Borromean windows of AAABB and its parts, in hollow wells

Particles move in the three-dimensional continuum at zero total momentum, with H = Σkᵢpᵢ² + gΣxᵢⱼ v(rᵢⱼ), p = −i∇ and v(r) = −r² exp(−r). Here k = ħ²/2m is 1 for A and 1/5 for B, and x is 1.7 for AA, 1 for AB and 0 for BB. Like particles are bosons. For AAA, AAB, ABB, AAAB, AABB and AAABB, numbered as written, bound the critical g above which H has negative spectrum. Which can be bound while none of their parts is?

Bounds are rounded outwards (lower ones down, upper ones up), which can only narrow a proved window. The table's ratios come from the printed bounds, and are also rounded outwards.

Counting nodes at zero energy shows that p² + gv first binds at g₀ ∈ [0.21685, 0.21686]. So a pair binds at g₀(kᵢ + kⱼ)/x, which is in [0.2551, 0.2552] for AA and [0.2602, 0.2603] for AB.
If the kinetic energy T is at least Σaᵢⱼpᵢⱼ², with each pᵢⱼ conjugate to rᵢⱼ, then H ≥ 0 for g ≤ g₀ min(a/x). The naive shares (kᵢ + kⱼ)/(number of bodies − 1) drop each pair's overall motion, and Hall and Post's (kᵢ + kⱼ)(mᵢ + mⱼ)/Σm do not. Better still, take a simplex with squared edges Dᵢⱼ, put (Dⱼₗ − Dᵢₗ)/2Dᵢⱼ of each spectator's pₗ into pᵢⱼ, match T whenever pᵢ = −pⱼ and the rest vanish, and tune D until a is nearly proportional to x. Shares and their equations are exact rationals, used unrounded, and decimals of a/x are rounded down. In the other direction, a trial state has negative energy above g = ⟨T⟩/⟨−Σxv⟩.

AAA. For AA, the naive a/x = 10/17 gives 0.1275, and Hall and Post's 0.7843 gives 0.1700. A Gaussian with ⟨r²⟩ ≈ 56.1 has ⟨T⟩ ≤ 0.1606 and ⟨Σxv⟩ ≤ −0.6490, so its energy is negative from g = 0.2475.

AAB. For AA and AB, the naive a/x = (10/17, 3/5) gives 0.1275, and Hall and Post's (0.3361, 36/35) gives only 0.0728. Edges D₁₂ = 25 and D₁₃ = 19 give p₁₂ = (p₁ − p₂)/2 and p₁₃ = (p₁ − p₃)/2 − (3/19)p₂. Matching needs
a₁₂ + 0.8657 a₁₃ ≈ 2
(1/4) a₁₂ + 1.1170 a₁₃ ≈ 1.2
so T ≈ 1.327 p₁₂² + 0.7772 (p₁₃² + p₂₃²). Now a/x ≥ (0.7806, 0.7772), and nothing binds up to 0.1685. A Gaussian with ⟨r²⟩ ≈ (65.1, 51.0) has ⟨T⟩ ≤ 0.1145 and ⟨Σxv⟩ ≤ −0.4650, so its energy is negative from g = 0.2463.

ABB. For AB, the naive a/x = 3/5 gives 0.1301, and Hall and Post's 0.6545 gives 0.1419. Edges D₁₂ = 26 and D₂₃ = 24 give p₁₂ = (p₁ − p₂)/2 − (1/26)p₃ and p₂₃ = (p₂ − p₃)/2. Matching needs
1.2899 a₁₂ + (1/4) a₂₃ ≈ 1.2
0.4260 a₁₂ + a₂₃ ≈ 0.4
so T = 0.9295 (p₁₂² + p₁₃²) + 0.004 p₂₃². Now a/x ≥ 0.9295, and nothing binds up to 0.2015. A Gaussian with ⟨r²⟩ ≈ (56.1, 51.9) has ⟨T⟩ ≤ 0.07479 and ⟨Σxv⟩ ≤ −0.2545, so its energy is negative from g = 0.2939.

AAAB. For AA and AB, the naive a/x = (0.3921, 2/5) gives 0.0850, and Hall and Post's (5/17, 9/10) gives only 0.0637. Edges D₁₂ = 47 and D₁₄ = 35 give p₁₂ = (p₁ − p₂)/2 and p₁₄ = (p₁ − p₄)/2 − (6/35)(p₂ + p₃). Matching needs
(3/2) a₁₂ + 0.9016 a₁₄ ≈ 2
(1/2) a₁₂ + 1.2159 a₁₄ ≈ 1.2
so T ≈ 0.9831 (p₁₂² + p₁₃² + p₂₃²) + 0.5826 (p₁₄² + p₂₄² + p₃₄²). Now a/x ≥ (0.5783, 0.5826), and nothing binds up to 0.1254. A Gaussian with ⟨r²⟩ ≈ (62.9, 48.5) has ⟨T⟩ ≤ 0.1866 and ⟨Σxv⟩ ≤ −1.016, so its energy is negative from g = 0.1837.

AABB. For AA and AB, the naive a/x = (0.3921, 2/5) gives 0.0850, and Hall and Post's (0.1960, 3/5) gives only 0.0425. Edges D₁₂ = 37, D₁₃ = 30 and D₃₄ = 24 give p₁₂ = (p₁ − p₂)/2, p₁₃ = (p₁ − p₃)/2 − (7/60)p₂ − (1/10)p₄ and p₃₄ = (p₃ − p₄)/2. Matching needs
a₁₂ + 1.5211 a₁₃ ≈ 2
(1/4) a₁₂ + 1.5072 a₁₃ + (1/4) a₃₄ ≈ 1.2
(16/25) a₁₃ + a₃₄ = 0.4
so T ≈ 1.056 p₁₂² + 0.6205 (p₁₃² + p₁₄² + p₂₃² + p₂₄²) + 0.002873 p₃₄². Now a/x ≥ (0.6212, 0.6205), and nothing binds up to 0.1345. A Gaussian with ⟨r²⟩ ≈ (64.7, 53.4, 43.2) has ⟨T⟩ ≤ 0.1415 and ⟨Σxv⟩ ≤ −0.7209, so its energy is negative from g = 0.1963.

AAABB. For AA and AB, the naive a/x = (5/17, 3/10) gives 0.0637, and Hall and Post's (0.1809, 0.5538) gives only 0.0392. Edges D₁₂ = 60, D₁₄ = 47 and D₄₅ = 35 give p₁₂ = (p₁ − p₂)/2, p₁₄ = (p₁ − p₄)/2 − (13/94)(p₂ + p₃) − (6/47)p₅ and p₄₅ = (p₄ − p₅)/2. Matching needs
(3/2) a₁₂ + 1.6297 a₁₄ ≈ 2
(1/2) a₁₂ + 1.6558 a₁₄ + (1/4) a₄₅ ≈ 1.2
0.8318 a₁₄ + a₄₅ ≈ 0.4
so T ≈ 0.8129 (p₁₂² + p₁₃² + p₂₃²) + 0.4790 (p₁₄² + p₁₅² + p₂₄² + p₂₅² + p₃₄² + p₃₅²) + 0.001551 p₄₅². Now a/x ≥ (0.4781, 0.4790), and nothing binds up to 0.1036. A Gaussian with ⟨r²⟩ ≈ (64.2, 51.3, 38.9) has ⟨T⟩ ≤ 0.2116 and ⟨Σxv⟩ ≤ −1.397, so its energy is negative from g = 0.1515.

Sums of correlated Gaussians (their number and time in brackets) give upper bounds. The last column is the critical g relative to the g at which one of the cluster's pairs first binds, so it is at most 1.
cluster | critical g ≥ | ≤, small basis | ≤, large basis | ratio
AAA | 0.1700 | 0.2029 (8, 0.3 s) | 0.2027 (32, 4.2 s) | [0.666, 0.795]
AAB | 0.1685 | 0.2026 (8, 0.2 s) | 0.2016 (32, 1.5 s) | [0.660, 0.791]
ABB | 0.2015 | 0.2351 (8, 0.2 s) | 0.2342 (32, 1.3 s) | [0.774, 0.901]
AAAB | 0.1254 | 0.1601 (6, 0.3 s) | 0.1592 (28, 6.6 s) | [0.491, 0.625]
AABB | 0.1345 | 0.1697 (10, 0.6 s) | 0.1694 (48, 12 s) | [0.527, 0.665]
AAABB | 0.1036 | 0.1352 (6, 1 s) | 0.1347 (28, 26 s) | [0.405, 0.529]
AAA is bound with no bound part for 0.2027 < g ≤ 0.2551. AAB is bound with no bound part for 0.2016 < g ≤ 0.2551. ABB is bound with no bound part for 0.2342 < g ≤ 0.2602. AAAB is bound with no bound part for 0.1592 < g ≤ 0.1685. AABB has negative spectrum before any pair does, but AAB is only excluded up to 0.1685, so which of them binds first is undecided. AAABB has negative spectrum before any pair does, but AAAB is only excluded up to 0.1254, so which of them binds first is undecided.